Testing a local energy with a kink for a linear-plus-quadratic potential on the line

A particle on the line has H = −d²/dx² + V with V = 2x² + |x|/4 (ħ²/2m = 1). E₀ is its lowest energy. It is claimed that ξ = exp(|x|/2 − 7x²/10) has Hξ/ξ ≥ C = 23/20 for x ≠ 0, and hence that E₀ ≥ C. Check the argument and its conclusion.

Bounds are rounded outwards (lower ones down, upper ones up). Gaps and percentages come from the rounded numbers as printed.

The ground state has no node, so work among even states. By symmetry all formulas are written for x > 0.

With W = −ξ′/ξ = 7x/5 − 1/2 and U = V + W′ − W²,
  W′ = 7/5 and W² = 49x²/25 − 7x/5 + 1/4
  U = x²/25 + 33x/20 + 23/20
  U − 23/20 = x²/25 + 33x/20 ≥ 0
so the premise is right. But W jumps from 1/2 to −1/2 at the origin, which adds −δ(x) to U. The argument proves only H + δ(x) ≥ 23/20.

For real W(x), integrating ‖ψ′ + Wψ‖² by parts gives H = A†A + U, with A = d/dx + W and U = V + W′ − W² (W(0) = 0 leaves no boundary term). As A†A ≥ 0, E₀ ≥ inf U, and a number lies under U if the difference can be written with no negative term. With W = ax, U = (2 − a²)x² + x/4 + a, and inf U is largest near a = 1.41. For W = 7x/5,
  W′ = 7/5 and W² = 49x²/25
  U = x²/25 + x/4 + 7/5
  U − 7/5 = x²/25 + x/4 ≥ 0
so E₀ ≥ 7/5 = 1.4. That exceeds C, so the conclusion happens to be true.

Upper bound. The mean energy of any trial state is at least E₀. The state ψ = e^(−a²x²/2) has ⟨xⁿ⁺²⟩/⟨xⁿ⟩ = (n + 1)/(2a²) and ⟨x⟩ = 1/(√π·a), and kinetic energy a²/2. So ⟨H⟩ = a²/2 + 1/a² + 1/(4√π·a), which has a minimum near a = 1.21, and a = 6/5 gives E₀ ≤ 18/25 + 25/36 + 5/(24√π) < 1.5320.

So 1.4000 ≤ E₀ ≤ 1.5320, a gap of 8.6% of the zero-point energy. Numerically (uncertified) E₀ ≈ 1.53154. On the same scale the lower bound misses it by 8.6%, and the upper by 0.030%. C = 1.15 lies below the numerical E₀ by 25% of that scale.